A parabolic quantum dot with Dresselhaus coupling in a magnetic field

An electron in the continuum plane has H = ½π² + 18r² + 1.25(σ_xπ_x − σ_yπ_y) − 0.25σ_z, with π = p + 1.75(−y, x) for a field B = 3.5, Pauli matrices σ and ħ = m = e = 1. Enclose E, the second level with J = L_z − σ_z/2 = 3/2.

Bounds, including intermediate ones, are rounded outwards (lower ones down, upper ones up). Relative gaps and percentages come from the printed numbers.

The Fock–Darwin frequencies are Ω = √(36 + 3.0625) = 6.25 and Ω ± B/2 = 8 and 4.5. With n₊ and n₋ circular quanta, L_z = n₊ − n₋ and the energy is 6.25 + 8n₊ + 4.5n₋ − 0.25σ_z. The coupling raises n₊ while turning ↓ to ↑, with the squared element (1.25·8)²(n₊ + 1)/6.25 = 16(n₊ + 1), and raises n₋ while turning ↑ to ↓, with 5.0625(n₋ + 1). The sector is a chain with energies aᵢ and bonds bᵢ from i to i + 1:
i | n₊, n₋, spin | aᵢ | bᵢ²
0 | 1, 0, ↓ | 14.5 | 32
1 | 2, 0, ↑ | 22 | 5.0625
2 | 2, 1, ↓ | 27 | 48
3 | 3, 1, ↑ | 34.5 | 81/8
4 | 3, 2, ↓ | 39.5 | 64
5 | 4, 2, ↑ | 47 | 15.1875
6 | 4, 3, ↓ | 52 | 80
7 | 5, 3, ↑ | 59.5 | 20.25
8 | 5, 4, ↓ | 64.5 | 96
9 | 6, 4, ↑ | 72 | 25.3125

Cutting the chain gives upper bounds. For lower bounds, Cauchy–Schwarz trades each bond b of the tail for shifts −w and −b²/w of its two sites. If the tail then stays above ε, there are at most as many levels below ε as negative pivots dᵢ = aᵢ − ε − bᵢ²/dᵢ₊₁.

Keep 4 sites, with w alternating between 0.68 and 2.7 from b₃ on. Site 4 becomes 39.5 − 2.7 − (81/8)/0.68 ≥ 21.91, and site 5 becomes 47 − 0.68 − 64/2.7 ≥ 22.61. Every two sites these rise by 5.1 and 6.6. At ε = 21.85:
  d₃ = 12.65 − 0.68 ≈ 11.97
  d₂ = 5.15 − 48/11.97 ≈ 1.14
  d₁ = 0.15 − 5.0625/1.14 ≈ −4.29
  d₀ = −7.35 + 32/4.29 ≈ 0.11
With one negative pivot, E ≥ 21.85. The plain cut at ε = 21.99 has
  d₃ = 12.51
  d₂ = 5.01 − 48/12.51 ≈ 1.17307
  d₁ = 0.01 − 5.0625/1.17307 ≈ −4.3056
  d₀ = −7.49 + 32/4.3056 ≈ −0.058
With two negative pivots, E ≤ 21.99.

Keep 8 sites, with w alternating between 0.5 and 2 from b₇ on. Site 8 becomes 64.5 − 2 − 20.25/0.5 ≥ 22.00000000, and site 9 becomes 72 − 0.5 − 96/2 ≥ 23.50000000. Every two sites these rise by 2.4 and 4.5. At ε = 21.86046847:
  d₇ = 37.63953153 − 0.5 ≈ 37.13953153
  d₆ = 30.13953153 − 80/37.13953153 ≈ 27.985492513
  d₅ = 25.13953153 − 15.1875/27.985492513 ≈ 24.5968396337
  d₄ = 17.63953153 − 64/24.5968396337 ≈ 15.0375712394
  d₃ = 12.63953153 − (81/8)/15.0375712394 ≈ 11.96621801156
  d₂ = 5.13953153 − 48/11.96621801156 ≈ 1.12823907706
  d₁ = 0.13953153 − 5.0625/1.12823907706 ≈ −4.3475493582
  d₀ = −7.36046847 + 32/4.3475493582 ≈ 0.0000000063
With one negative pivot, E ≥ 21.86046847. The plain cut at ε = 21.86046898 has
  d₇ = 37.63953102
  d₆ = 30.13953102 − 80/37.63953102 ≈ 28.014106026
  d₅ = 25.13953102 − 15.1875/28.014106026 ≈ 24.5973934274
  d₄ = 17.63953102 − 64/24.5973934274 ≈ 15.0376293108
  d₃ = 12.63953102 − (81/8)/15.0376293108 ≈ 11.96622010172
  d₂ = 5.13953102 − 48/11.96622010172 ≈ 1.12823926772
  d₁ = 0.13953102 − 5.0625/1.12823926772 ≈ −4.3475491099
  d₀ = −7.36046898 + 32/4.3475491099 ≈ −0.000000083
With two negative pivots, E ≤ 21.86046898.

In exact arithmetic, with gaps relative to the oscillator energy 6.25:
sites | first w | lower | upper | relative gap | seconds
2 | 3.2 | 20.8 | 25.1 | 0.69 | 0.04
3 | 4.1 | 21.7 | 23.9 | 0.35 | 0.04
4 | 0.68 | 21.85 | 21.99 | 0.022 | 0.04
5 | 2.7 | 21.859 | 21.880 | 0.0034 | 0.04
6 | 0.55 | 21.86046 | 21.86095 | 7.8e-5 | 0.05
8 | 0.5 | 21.86046847 | 21.86046898 | 8.2e-8 | 0.04

The eigenstate's weights on sites 0 to 7 are about 0.0848, 0.1435, 0.5708, 0.1913, 0.0086, 9.1e-4, 1.8e-5 and 1.0e-6 (uncertified). The unrounded weights of all sites give ⟨σ_z⟩ ≈ −0.328. Second-order perturbation theory from site 1 gives 22 + 32/7.5 − 5.0625/5 ≈ 25.254, which is above the best upper bound by 54% of 6.25.

The lowest level at six values of J:
J | without the coupling | lower | upper
3/2 | 14.5 | 11.37741 | 11.37742
1/2 | 6.5 | 4.70263 | 4.70264
−1/2 | 6 | 4.94902 | 4.94903
−3/2 | 10.5 | 8.69674 | 8.69675
−5/2 | 15 | 12.57672 | 12.57673
−7/2 | 19.5 | 16.53640 | 16.53641
Of these, J = 1/2 is the lowest. Any other J has n₊ ≥ 2 or n₋ ≥ 4, so its quanta carry at least 16. Completing squares with a share 0.35 of that energy absorbs the coupling, and leaves at least 6.25 + 0.65·16 + min(0.25 − 2/0.35, −0.25 − 1.125/0.35) ≥ 11.185, so J = 1/2 is the ground state.